Closed-walk bounds for the Γ-matrix Kitaev model on the Shastry–Sutherland lattice, K = (1, 1)

Spins 3/2, each with five anticommuting Hermitian matrices Γ that square to 1, sit on the infinite Shastry–Sutherland lattice (a square lattice with orthogonal diagonal dimers, equivalent to the tiling 3².4.3.4). Its 2D cell has four sites (A1 to A4), and A2(−1,0) is A2 shifted by (−1,0) cells. Each cell's ten bonds form two symmetry classes:
class 1, K₁ = 1: A1–A2, A1–A2(−1,0), A1–A3, A1–A3(0,1), A2–A4, A2–A4(0,1), A3–A4, A3–A4(−1,0) (making a connected net)
class 2, K₂ = 1: A1–A4(−1,1), A2–A3 (making dimers)
A site uses a different Γ for each of its bonds in H = Σ K ΓᵢΓⱼ. Bound the ground-state energy per site, e, without assuming a flux sector.

Bounds are rounded outwards (lower ones down, upper ones up). Gaps come from the printed bounds.

Kitaev's mapping turns H into free Majorana fermions with conserved bond signs uᵢⱼ = −uⱼᵢ = ±1. For the best signs, e = −⟨|ε|⟩/2, averaged over the eigenvalues ε of Mᵢⱼ = iKuᵢⱼ. Row sums show |ε| ≤ 5. The moments μₙ = ⟨εⁿ⟩ count closed walks, and odd loops cancel against their reverses. Let w₁, w₂, w₃, w₄, w₅ be the mean product of iu around these loops, from −1 (π flux) to 1:
w₁: A1–A2–A4–A3, two squares a cell
w₂: A1–A2–A4(0,1)–A3(0,1), two squares a cell
w₃: A1–A3–A2–A1(1,0)–A4(0,1)–A3(0,1), eight hexagons a cell
w₄: A1–A3–A4–A2–A4(0,1)–A3(0,1), eight hexagons a cell
w₅: A1–A3–A2–A4(0,1)–A2(0,1)–A3(0,1), four hexagons a cell
With ΣK² = 5 at A1,
  μ₂ = 5
  μ₄ = 45 + 4w₁ + 4w₂
  μ₆ = 479 + 90w₁ + 96w₂ + 24w₃ + 24w₄ + 12w₅
  μ₈ = 5541 + 1600w₁ + 1760w₂ + 704w₃ + 768w₄ + 352w₅ + 440v
where −1 ≤ v ≤ 1 averages the 102 further loops a cell that 8 steps can trace.

Cauchy–Schwarz gives e ≥ −√μ₂/2 ≥ −1.1181. An even polynomial that touches t = |ε| from above at 2 and 3 uses more:
  1116 + 583t² − 32t⁴ + t⁶ − 1500t = (t − 2)²(t − 3)²(31 + 10t + t²) ≥ 0.
Averaging gives 1500⟨|ε|⟩ ≤ 3070 − 38w₁ − 32w₂ + 24w₃ + 24w₄ + 12w₅, which is at most 3200, at w₁ = −1, w₂ = −1, w₃ = 1, w₄ = 1 and w₅ = 1. So e ≥ −16/15 > −1.0667.

For a trial sector, take u = 1 along each bond as listed, but −1 on A1–A2(−1,0), A3–A4 and A1–A4(−1,1), repeated in every cell. Then w₁ = −1, w₂ = −1, w₃ = 1, w₄ = 1 and w₅ = 1, and this sector has μ₄ = 37 and μ₆ = 353. Hölder's inequality gives e ≤ −√(μ₂³/μ₄)/2 ≤ −0.9190, and polynomials under |ε| of degree 8 and 60 give −1.0318 and −1.0586. An uncertified band sum is −1.0586.

Any even polynomial above |ε| on [0, 5] bounds e from below once every loop is given its worst flux. A linear program picks one of each degree, and Sturm's theorem checks it. The last two columns describe the uncertified optimum, and like the gap they use the loop relations.
degree | loop types | e ≥ | with loop relations | relative gap to −1.0586 | touches at t | w₁, w₂, w₃, w₄
2 | 0 | −1.1181 | −1.1181 | 5.6% | 2.2 | –
4 | 2 | −1.0911 | −1.0911 | 3.1% | 2.1, 5.0 | −1, −1
6 | 5 | −1.0641 | −1.0641 | 0.52% | 1.7, 3.3 | −1, −1, 1, 1
8 | 22 | −1.0641 | −1.0625 | 0.37% | 1.7, 3.2, 5.0 | −1, −1, 1, 1
10 | 132 | −1.0641 | −1.0597 | 0.10% | 1.5, 2.6, 3.6 | −1, −1, 1, 1
The 3296 loop relations at degree 10 are among the linear inequalities that follow when two loops' signs fix that of a third.

The best lower bound is the table's entry for degree 10 with loop relations, from a separate polynomial that isn't printed. So −1.0597 ≤ e ≤ −1.0586. At degree 10 with the loop relations, w₁ ≥ −0.96 would force e ≥ −1.0584, so over 98% of those squares have π flux; and w₂ ≥ −0.96 would force e ≥ −1.0585, so over 98% of those squares have π flux; and w₃ ≤ 0.9 would force e ≥ −1.0584, so over 95% of those hexagons have zero flux. Only w₁, w₂ and w₃ were tested in this way.